The ⁵H terms of f⁶ with contact repulsion: a test of Hund's first rule by pair counting

Six spin-½ fermions occupy the 14 states of one l = 3 shell, without spin–orbit coupling. With n_λ the number of pairs of orbital angular momentum λ,
H = 100 n₀ + 27 n₂ + 18 n₄ + 23 n₆,
scaled and rounded from a contact repulsion. Bound E, the lowest of the two ⁵H terms, and compare it with the term that Hund's rules pick.

Bounds are rounded outwards (lower ones down, upper ones up). Gaps and percentages come from the printed numbers.

Hund's term ⁷F occurs once and contains the determinant with m = 3, 2, 1, 0, −1, −2 up. That has n₁ = 15/7, n₃ = 5 and n₅ = 55/7, so E(⁷F) = 0.

Minimizing ⟨H⟩ over mean n_λ ≥ 0, under conditions that every state obeys, bounds E from below. Of the 15 pairs, spin 2 makes Y = n₁ + n₃ + n₅ = S(S + 1)/2 + 3·6·4/8 = 12 triplets. L = 5 fixes X = 2 n₁ + 6 n₂ + 12 n₃ + 20 n₄ + 30 n₅ + 42 n₆ at 30 + 6·4·12 = 318. So E ≥ 54.0, at n₃ = 17/3, n₄ = 3 and n₅ = 19/3. The squares of the charge and spin multipoles of rank k ≤ 6 can't be negative: G_k = 6 + 2 Σ R_k n_λ ≥ 0 and G′_k = 18 + 2 (Σ_(λ odd) − 3 Σ_(λ even)) R_k n_λ ≥ 0, with the 6j symbol R_k = 7(−1)^λ{3 3 λ; 3 3 k}. With v particles unpaired (the seniority), the quasi-spin Casimir gives n₀ = (6 − v)(10 − v)/28. Only v = 6 occurs here, so n₀ = 0.

Each step imposes the violated condition that raises the bound most.
1. G₂ = 6 + (60 n₀ + 45 n₁ + 19 n₂ − 10 n₃ − 30 n₄ − 25 n₅ + 25 n₆)/30 is −25/6 there. Imposing G₂ ≥ 0 gains nothing, but moves the minimum to n₁ = 75/28, n₃ = 3/2, n₄ = 3 and n₅ = 219/28.
2. G₃ = 6 − (6 n₀ + 3 n₁ − n₂ − 3 n₃ − n₄ + 3 n₅ − n₆)/3 is −2 there. Imposing G₃ ≥ 0 gives E ≥ 55.3, at n₁ = 9/4, n₃ = 5/2, n₄ = 30/11, n₅ = 29/4 and n₆ = 3/11.
Now all 12 hold. The linear program's multipliers give a certificate, in which no term after the first is negative in this sector. Using Σ n_λ = 15,
H = 609/11 + (1799/22) n₀ + (92/11) n₂ + (15/11) G₂ + (15/22) G₃ − (203/11) (Y − 12) + (5/44) (X − 318) ≥ 609/11.

The best ⁵H vector in 6 determinants, with n_λ ≈ 0, 1.72, 0.23, 4.23, 1.60, 6.05, 1.17, gives E ≤ 62.0. Its excess of 6.7 over 55.3 comes from the certificate's terms (multiplier times value in the unrounded state), led by (15/22)·3.46 for G₃ (35%), (15/11)·1.66 for G₂ (34%) and (92/11)·0.235 for n₂ (29%). The other 2% is rounding. The linear program (2 ms) leaves a gap of 11% of 62.0, that vector's distance to ⁷F. For O cubic in the fermion operators, O†O + OO† ≥ 0 has no three-body part. These T1 and T2 conditions (90 ms) raise the bound to 59.0 (gap 4.8%).
So 59.0 ≤ E − E(⁷F) ≤ 62.0, with the lower bound from the run with T1 and T2, whose own certificate isn't printed. The ⁵H terms obey Hund's first rule, as the sum rules already show.

Lower and upper bounds on the lowest term of each of these types, measured from ⁷F:
term | how many | linear program | + T1, T2 | at most
⁵S | 1 | 89.1 | 93.3 | 99.7
⁵P | 1 | 54.0 | 56.7 | 66.4
⁵D | 3 | 54.0 | 56.8 | 59.6
⁵F | 2 | 54.0 | 57.3 | 63.3
⁵G | 3 | 54.2 | 58.1 | 62.8
⁵H | 2 | 55.3 | 59.0 | 62.0
⁵I | 2 | 56.7 | 60.2 | 66.7
⁵K | 1 | 58.3 | 61.5 | 68.3
⁵L | 1 | 60.1 | 63.1 | 64.4